Certified bond orders and charges of a C₁₂H₁₀ hydrocarbon with one pentagon and one hexagon in the Hubbard model

The molecule is C₁₂H₁₀, with the SMILES C=C1C=CC(=C2C=CC=C2)C=C1. Its 12 carbons, numbered in that order, have one π orbital each, and the 13 bonds are 1–2–…–10, 11–12, 2–12, 5–11 and 6–10. The Hamiltonian is H = −t Σ hᵢⱼ + U Σ nᵢ↑nᵢ↓, where hᵢⱼ = Σσ (c†ᵢσ cⱼσ + h.c.) hops along a bond. Here t = 1 and U = 3, so energies are in units of t.

Consider the lowest state of this finite lattice model with 12 π electrons and total spin S = Sᶻ = 0, or the equal mixture if there are several. We bound its expectation values of 12 local operators X, such as h₇₈, n₇, n₁↑n₁↓ and S₇·S₈. A bond's order is ⟨hᵢⱼ⟩/2.

Bounds are rounded outwards (lower ones down, upper ones up, after a tiny safety margin that can shift even round values). Ratios and percentages come from the printed numbers.

The Hückel levels are −2.310, −1.965, −1.372, −1, −0.618, −0.584, 0.061, 1, 1.115, 1.618, 1.801 and 2.255, so 12 free electrons close a shell below a gap of 0.645. Atom by atom, the frontier orbitals are (0.35, 0.20, −0.11, −0.27, −0.04, 0.51, 0.17, −0.41, −0.41, 0.17, −0.27, −0.11) at −0.584 and (0.70, −0.04, −0.35, 0.06, 0.35, −0.15, −0.17, 0.16, 0.16, −0.17, 0.06, −0.35) at 0.061. A Lanczos vector of spin 0 over 853,776 determinants shows that the lowest singlet has ⟨H⟩ ≤ −8.5564, against −7.2422 for the best determinant found, a correlation energy of 1.3142. So that singlet's ⟨X⟩ lies between the least and greatest values over all moments that obey its ceiling on ⟨H⟩, make ⟨A†B⟩ a positive semidefinite matrix, and have ⟨A†Z⟩ = 0 for Z = Σnᵢ − 12 and the total Sᶻ and S⁺. They are also invariant under spin rotations and the four permutations of the atoms that preserve H. A and B run over 1, cᵢσ, nᵢ, nᵢ↑nᵢ↓, cᵢ↑cᵢ↓ and the spins Sᵢ and the families below, together with adjoints, spin-rotated images and i ↔ j.

level | added | moments | ⟨H⟩ ≥ | room under the ceiling | room/correlation energy | seconds for all X
1 | nᵢ↓cᵢ↑ on the 12 atoms | 348 | −9.6950 | 1.1386 | 87% | 5.1
2 | Sᶻᵢcⱼ↑ + S⁻ᵢcⱼ↓ on the 13 bonds | 698 | −9.0668 | 0.5104 | 39% | 18
3 | Sᶻᵢcₖ↑ + S⁻ᵢcₖ↓ on the 17 pairs i, k two bonds apart; c†ᵢσ cⱼσ′ and cᵢσ cⱼσ′ on the 13 bonds | 1749 | −8.8450 | 0.2886 | 22% | 140
4 | stationarity conditions, ⟨[H, A†B]⟩ = 0, true of any eigenstate, for A and B of the form cᵢ↑ or nᵢ↓cᵢ↑ | 1827 | −8.8427 | 0.2863 | 22% | 150

Each end of each interval on ⟨X⟩ has its own verified certificate.

X | free electrons | level 1 | level 2 | level 3 | level 4 | symmetry-averaged trial state
h₁₂ | 1.378 | [−0.44, 1.98] | [0.07, 1.85] | [0.325, 1.737] | [0.476, 1.540] | 1.213
h₂₃ | 0.984 | [−0.03, 1.41] | [0.27, 1.34] | [0.414, 1.263] | [0.531, 1.182] | 0.856
h₃₄ | 1.510 | [0.16, 1.87] | [0.62, 1.74] | [0.853, 1.672] | [0.968, 1.542] | 1.350
h₇₈ | 1.408 | [0.03, 1.89] | [0.34, 1.78] | [0.508, 1.695] | [0.572, 1.562] | 1.399
h₈₉ | 1.180 | [−0.48, 1.97] | [−0.08, 1.81] | [0.111, 1.652] | [0.254, 1.536] | 0.713
h₇₈ − h₈₉ | 0.228 | [−1.80, 2.00] | [−1.36, 1.61] | [−1.063, 1.390] | [−0.912, 1.131] | 0.686
n₅ | 0.874 | [0.36, 1.61] | [0.55, 1.40] | [0.659, 1.292] | [0.818, 1.136] | 0.962
n₇ | 1.158 | [0.60, 1.44] | [0.75, 1.32] | [0.811, 1.249] | [0.896, 1.147] | 1.045
n₁↑n₁↓ | 0.084 | [−0.01, 0.67] | [−0.01, 0.41] | [−0.001, 0.318] | [0.021, 0.235] | 0.083
n₇↑n₇↓ | 0.335 | [−0.01, 0.47] | [0.01, 0.37] | [0.027, 0.314] | [0.056, 0.253] | 0.159
S₇·S₈ | −0.186 | [−0.72, 0.72] | [−0.63, 0.08] | [−0.576, −0.007] | [−0.525, −0.015] | −0.424
S₈·S₉ | −0.130 | [−0.74, 0.74] | [−0.65, 0.20] | [−0.560, 0.142] | [−0.513, 0.133] | −0.093

No level proves that bond 7–8 has a higher order than 8–9, that the interaction lowers ⟨S₇·S₈⟩, that atom 7 has a negative π charge or that atom 5 has a positive π charge, as in the trial state. Subtracting level 4's intervals of h₇₈ and h₈₉ would give [−0.964, 1.308], 1.11 times as wide as bounding the difference itself. Stationarity narrows the intervals by 8% for S₈·S₉ up to 50% for n₅.

A worse trial state raises the ceiling. At level 3 the interval for h₈₉ then grows like this:

ceiling raised by | room | interval | width/√room
0 | 0.2886 | [0.111, 1.652] | 2.9
0.3 | 0.5886 | [−0.176, 1.860] | 2.7
0.9 | 1.1886 | [−0.575, 1.989] | 2.4
4 | 4.2886 | [−1.855, 2.001] | 1.9

From the first row to the third, the width goes as the room to the power 0.36.